Finite-size gap criteria for a qutrit chain with a matrix-product ground state

On an infinite chain with the states |0⟩, |1⟩, |2⟩, Ω has amplitudes ⋯A(s₁)A(s₂)⋯, where
A(0) = [[1,−1], [1,−1]]
A(1) = [[1,−1], [0,0]]
A(2) = [[1,1], [1,0]]
In H = Σhᵢ, each h projects 2 adjacent sites on the kernel of their density matrix in Ω. Bound the bulk gap Δ.

All bounds are rounded outwards (lower ones down, upper ones up). The percentage width comes from the printed bounds, as does the percentage after “at least”, which is rounded down.

The entries of A(s₁)A(s₂) give the 2-site states that occur in Ω:
(1,1): |01⟩ + |11⟩ + 2|20⟩ + |21⟩ + 2|22⟩
(1,2): −|01⟩ + |02⟩ − |11⟩ + |12⟩ − 2|20⟩ − |21⟩ + |22⟩
(2,1): |01⟩ + |20⟩ + |21⟩ + |22⟩
(2,2): −|01⟩ + |02⟩ − |20⟩ − |21⟩ + |22⟩
They span 4 of 9 dimensions. Products of length 2 span all 2×2 matrices and 3 sites have exactly 4 zero-energy states. So on any longer stretch those differ only by their end indices, and Ω is the infinite chain's only one. The range of h is the orthogonal complement, spanned by these orthogonal vectors (squared norms in brackets):
φ₁ = |00⟩ (1)
φ₂ = |10⟩ (1)
φ₃ = |01⟩ − |21⟩ (2); φ₄ = 2|02⟩ + |12⟩ + |20⟩ − |22⟩ (7); φ₅ = 7|01⟩ + 4|02⟩ + 14|11⟩ + 2|12⟩ − 12|20⟩ + 7|21⟩ − 2|22⟩ (462)

H² is H plus anticommutators, and only those of overlapping terms can be negative. Projectors obey {h₁,h₂} ≥ −c(h₁ + h₂), where c² is the largest eigenvalue x < 1 of h₁h₂. Its distinct blocks with such an x above 0:
On the 25 states connected to |001⟩ h₁ and h₂ have ranks 13 and 13; (121x − 6)(x − 1)⁵(43923x⁵ − 88330x⁴ + 66007x³ − 22788x² + 3644x − 216) = 0; x = 0.730
So c ≤ 0.855: H² ≥ (1 − 2c)H has coefficient −0.71 and fails.

Finite-size criteria. Let εₘ be the least nonzero level of m consecutive terms. Here ε₅ ≥ 0.1334, so for weights wⱼ the translates of (Σwⱼhⱼ)² sum to at least ε₅(Σwⱼ)²H/5, by Cauchy–Schwarz. That sum counts the products of terms n apart with weight qₙ = Σwⱼwⱼ₊ₙ. Compared with q₁H², it lacks only products of commuting terms, which are ≥ 0, and h² = h bounds its excess.
Knabe's flat weights: w = (1, 1, 1, 1, 1), q = (5, 4, 3, 2, 1), so 4H² + H ≥ (5²/5)·0.1334H, which is empty unless ε₅ > 1/5.
Gosset and Mozgunov's j(m + 1 − j): w = (5, 8, 9, 8, 5), q = (259, 224, 154, 80, 25), so 224H² + 35H ≥ (35²/5)·0.1334H, which is empty unless ε₅ > 1/7.

The transfer map E(X) = ΣA(s)XA(s)ᵀ is [[3,−1,−1,3], [2,−1,0,1], [2,0,−1,1], [2,−1,−1,1]] on X₁₁,X₁₂,X₂₁,X₂₂. From (x + 1)²(x − 1)(x − 3) = 0 its top eigenvalue is λ = 3, with left eigenvector L = [[2,−1], [−1,2]] and right R = [[5,3], [3,2]]. The next in modulus is 1, so the correlation length is 0.910.

Upper bound. Superpose, with phases zˣ = e^(ikx), the states in which site x has B in place of A, where B(0) = e₂₁, B(1) = e₁₂ − e₂₂, B(2) = −3e₁₂ + e₂₁ in matrix units eᵢⱼ. A term of H feels only the copies with B under it, and each φ contributes:
φ | N = ⟨φ|BA + zAB⟩ | tr(N†LNR)/‖φ‖²
φ₁ | −ze₁₁ + (1−z)e₂₁ − e₂₂ | 12 − 4 cos k
φ₂ | (1−z)e₁₁ − e₁₂ − e₂₁ + e₂₂ | 16 − 12 cos k
φ₃ | 2ze₁₂ + ze₂₂ | 6
φ₄ | (1−3z)e₁₁ + (3−6z)e₁₂ + (1−2z)e₂₁ − 3ze₂₂ | 404/7 − (284/7) cos k
φ₅ | (44−20z)e₁₁ + (−36+30z)e₁₂ + (2−4z)e₂₁ + 15ze₂₂ | 2894/231 − (404/77) cos k
The sum 3440/33 − (680/11) cos k, over λ²tr(LR) = 72, is the energy per site: 685/297 at k = π. Less their component −7/12 along Ω, copies 0,1,2,3 sites apart overlap by 467/144, −89/48, 89/144, −89/432, and the Fourier sum of all overlaps is the squared norm per site, 317/36. So Δ ≤ 0.262. The single mode Σₓe^(ikx)(Oₓ − ⟨O⟩)Ω with O = |2⟩⟨1| and k = π gives 10/21. Optimizing B on 1, 2, 3, 4, 5 sites (8, 24, 72, 216, 648 parameters, 2 s) gives Δ ≤ 0.257, 0.238, 0.235, 0.234, 0.233 at k = π.

The lower bounds from each length follow, but no length makes a finite-size criterion positive. A semidefinite program also finds a γ for which H² − γH splits into positive m-term pieces and positive distant products, so Δ ≥ γ.
m | largest matrix | εₘ ≥ | unknowns in the program | γ | seconds
2 | 25 | 0.1453 | 8 | fails (≈ −0.11) | 0.02
3 | 79 | 0.1453 | 233 | 0.150 | 0.1
4 | 241 | 0.1346 | 2852 | 0.202 | 9
5 | 727 | 0.1334 | – | not run | 0.6

So 0.202 ≤ Δ ≤ 0.233, a width of 13% of the upper bound. The level ε₅ ≤ 0.1335, with 39, 45, 10, 5, 1% of its energy on successive terms, lies at least 33% below Δ: the ends put it inside the bulk gap.

Multiplying A(0) by t and rebuilding h gives these brackets, from γ on 3 terms and B on 4 sites:
t | correlation length | Δ
1/3 | 0.984 | 0.0219 to 0.0623
1/2 | 0.970 | 0.0478 to 0.118
1 | 0.910 | 0.150 to 0.234
2 | 1.26 | 0.0983 to 0.116
3 | 1.68 | 0.0219 to 0.0484